Weighted cluster bounds for the spinless t–V model on the strained honeycomb lattice at n = 1/2

Spinless fermions move on an infinite two-dimensional lattice with sites A and B in each cell. Each cell's bonds, with the far end's cell offset in brackets, are of two types:
  α (zigzag chains): B–A(1,0), B–A(0,1), with t = 1
  β (between chains): A–B, with t = 1.5
Each site has three bonds.

  H = Σ_bonds [−t T_ij + V q_i q_j],

with T_ij = c†_i c_j + h.c. and q_i = n_i − ½. Here V = 0.5. There are n = 1/2 fermions per site, or 1 per cell, and e is the ground-state energy per site. How well do clusters of 2 to 14 sites bound e from below?

Bounds are rounded outwards (lower ones down, upper ones up). Unless stated otherwise, gaps and percentages come from the printed numbers.

Single bonds. First write H as a sum of two-site operators h.
  α, 2 per cell: h = −T_12 + 0.5 q_1 q_2. With N = 0 to 2 fermions the lowest levels are 0.125, −1.125 and 0.125.
  β, 1 per cell: h = −1.5 T_12 + 0.5 q_1 q_2. The levels are 0.125, −1.625 and 0.125.
The minima add, so e ≥ [2 × (−1.125) − 1.625]/2 = −1.9375.

Upper bounds come from trial states. Uncorrelated sites, filled at random, have energy 0. A Hartree–Fock state with about equal densities on all sites gives e ≤ −0.9925. Separate strips holding 11/12 of the bonds, in matrix-product states of bond dimension 50, give e ≤ −0.9587. A gap is the distance from a lower bound to −0.9925, relative to the energy 0.9925 gained over the uncorrelated sites.

Anderson's clusters. Averaging a ground state over the lattice's symmetries keeps its energy and gives equivalent terms equal means. All sites are equivalent. So if a cluster operator h has the same total coefficient, for each type of term, as one cell of H, then 2e = ⟨h⟩, which is at least the lowest level λ of h over all sectors of particle number. Particle–hole symmetry makes a chemical potential unnecessary. A cluster's means refer to the lowest state of h, or to a mixture if there are several. The table gives the lower bound on e when each total is shared equally, and when the shares are optimized. Sites are named by position, so B10 is site B of cell (1,0).
row | sites | shape | bonds | largest sector | equal weights | optimized | gap | seconds
(a) | A00 B00 A01 | path | 1α 1β | 3 | −1.3567 | −1.3567 | 37% | <0.1
(b) | A00 B00 A01 B01 | path | 1α 2β | 6 | −1.3567 | −1.3567 | 37% | <0.1
(c) | A00 B00 A01 A10 | star | 2α 1β | 6 | −1.1009 | −1.1009 | 11% | <0.1
(d) | A01 B01 A10 B10 A11 | path | 2α 2β | 10 | −1.2619 | −1.2619 | 27% | <0.1
(e) | A00 B00 A01 B01 A10 | tree | 2α 2β | 10 | −1.2004 | −1.0985 | 11% | <0.1
(f) | B00 A01 B01 A10 B10 A11 | 6-ring | 4α 2β | 20 | −1.2618 | −1.2618 | 27% | <0.1
(g) | A01 B01 A02 B10 A11 B11 | tree | 3α 2β | 20 | −1.1302 | −1.0974 | 11% | <0.1
(h) | A00 B00 A01 B01 A10 B10 A11 | 6-ring, one dangling site | 4α 3β | 35 | −1.1653 | −1.0980 | 11% | <0.1
(i) | A01 B01 A02 B02 B10 A11 B11 | tree | 3α 3β | 35 | −1.1629 | −1.0971 | 11% | 0.1
(j) | A00 B00 A01 B01 A10 B10 A11 B11 | 6-ring, two dangling sites | 4α 4β | 70 | −1.1254 | −1.0978 | 11% | <0.1
(k) | A01 B01 A02 A10 B10 A11 B11 A20 | tree | 4α 3β | 70 | −1.1255 | −1.0882 | 9.6% | <0.1
(l) | A01 B01 A02 B02 A10 B10 A11 B11 A12 | 6-ring, three dangling sites | 5α 4β | 126 | −1.1597 | −1.0884 | 9.7% | 0.2
(m) | A00 B00 A01 B01 A02 A10 B10 A11 B11 | 6-ring, three dangling sites | 5α 4β | 126 | −1.1144 | −1.0692 | 7.7% | 0.3
(n) | B00 A01 B01 A02 B02 A10 B10 A11 B11 A12 | two 6-rings | 7α 4β | 252 | −1.1737 | −1.0883 | 9.7% | 0.3
(o) | A01 B01 A02 B02 B10 A11 B11 A12 B12 A21 | 6-ring, four dangling sites | 6α 4β | 252 | −1.1602 | −1.0685 | 7.7% | 0.2
(p) | A00 B00 A01 B01 A02 B02 A10 B10 A11 B11 A12 B12 | two 6-rings, two dangling sites | 7α 6β | 924 | −1.0956 | −1.0645 | 7.3% | 0.7
(q) | B02 A11 B11 A12 B12 A13 B20 A21 B21 A22 B22 A31 | 6-ring, six dangling sites | 8α 4β | 924 | −1.1603 | −1.0637 | 7.2% | 0.5
(r) | A01 B01 A02 B02 B10 A11 B11 A12 B12 A20 B20 A21 B21 A22 | three 6-rings, one dangling site | 10α 6β | 3432 | −1.1311 | −1.0395 | 4.7% | 31
(s) | A02 B02 A03 A11 B11 A12 B12 A13 B20 A21 B21 A22 B22 A31 | 6-ring, eight dangling sites | 9α 5β | 3432 | −1.1160 | −1.0396 | 4.7% | 16
With equal weights (d), (e), (f), (g), (h), (i), (j), (k), (l), (m), (n), (o), (q), (r) and (s) each lose to some smaller cluster. Optimized, (k) with 8 sites beats every equal-weight row. At equal size, optimized (g) beats (f), (i) beats (h), (k) beats (j), (o) beats (n) and (q) beats (p) despite having fewer bonds.

Number the sites as listed, from 1. Row (e) has bonds α 23 25, β 12 34. Its optimized weights round to
  h = −T_23 − T_25 − 1.47 T_12 − 0.03 T_34 + 0.51 q_2 q_3 + 0.49 q_2 q_5 + 0.55 q_1 q_2 − 0.05 q_3 q_4.
With 0, 1, 2, … fermions the lowest levels are about 0.37, −2.197, −2.197, −2.197, −2.197, 0.37. The proved minimum gives e ≥ −2.1974/2 = −1.0987. A separate certificate, not shown, has less rounded coefficients, and its own minimum over all particle numbers gives −1.0985.

Row (g) has bonds α 23 25 45, β 12 56. Its optimized weights round to
  h = −1.01(T_23 + T_45)/2 − 0.99 T_25 − 1.5(T_12 + T_56)/2 + 0.48(q_2 q_3 + q_4 q_5)/2 + 0.52 q_2 q_5 + 0.5(q_1 q_2 + q_5 q_6)/2.
The levels are about 0.37, −1.57, −2.193, −2.195, −2.193, −1.57, 0.37. The proved minimum gives e ≥ −2.1947/2 ≥ −1.0974.

Row (m) has bonds α 23 26 45 48 78, β 12 34 67 89. In its certificate, h is the sum over rows of the coefficient times the average of the operators.
operators | equal share | mean at equal shares (uncertified) | optimized coefficient, rounded
T_ij on α bonds, total −2:
  T_23 | 1/5 | 0.58 | −0.62
  T_26 | 1/5 | 0.44 | −0.39
  T_45 | 1/5 | 0.76 | −0.49
  T_48 | 1/5 | 0.37 | −0.5
  T_78 | 1/5 | 0.47 | 0
T_ij on β bonds, total −1.5:
  T_12 | 1/4 | 0.65 | −0.56
  T_34 | 1/4 | 0.50 | −0.91
  T_67 | 1/4 | 0.81 | −0.01
  T_89 | 1/4 | 0.79 | −0.02
q_i q_j on α bonds, total 1:
  q_2 q_3 | 1/5 | −0.10 | 0.32
  q_2 q_6 | 1/5 | −0.06 | 0.18
  q_4 q_5 | 1/5 | −0.15 | 0.23
  q_4 q_8 | 1/5 | −0.05 | 0.25
  q_7 q_8 | 1/5 | −0.07 | 0.02
q_i q_j on β bonds, total 0.5:
  q_1 q_2 | 1/4 | −0.11 | 0.2
  q_3 q_4 | 1/4 | −0.07 | 0.35
  q_6 q_7 | 1/4 | −0.17 | −0.02
  q_8 q_9 | 1/4 | −0.16 | −0.03
The levels are about 0.37, −1.27, −2.133, −2.139, −2.139, −2.139, −2.139, −2.133, −1.27, 0.37. The proved minimum gives e ≥ −2.1390/2 = −1.0695. A separate certificate with less rounded coefficients gives −1.0692. Equal weights let ⟨T_45⟩ exceed ⟨T_48⟩ by 0.39, and the optimum brings both to about 0.48.

Reweighting (m) gains 0.0452, or 37% of its gap at equal weights. By the unrounded bounds of separate runs, reweighting only T_ij gives 89% of that gain and only q_i q_j gives 53%.

The gap 0.0767 of (m) splits among the terms of H by the difference of their uncertified means:
term | coefficient per site | mean in the bound | in the best trial state | part of the gap
T_ij on α bonds | −1 | 0.478 | 0.415 | 0.063
T_ij on β bonds | −0.75 | 0.698 | 0.701 | −0.002
q_i q_j on α bonds | 0.5 | −0.070 | −0.043 | 0.014
q_i q_j on β bonds | 0.25 | −0.132 | −0.123 | 0.002

Result: −1.0395 ≤ e ≤ −0.9925, a gap of 4.7%. The lower bound comes from row (r), by a separate certificate that is not shown.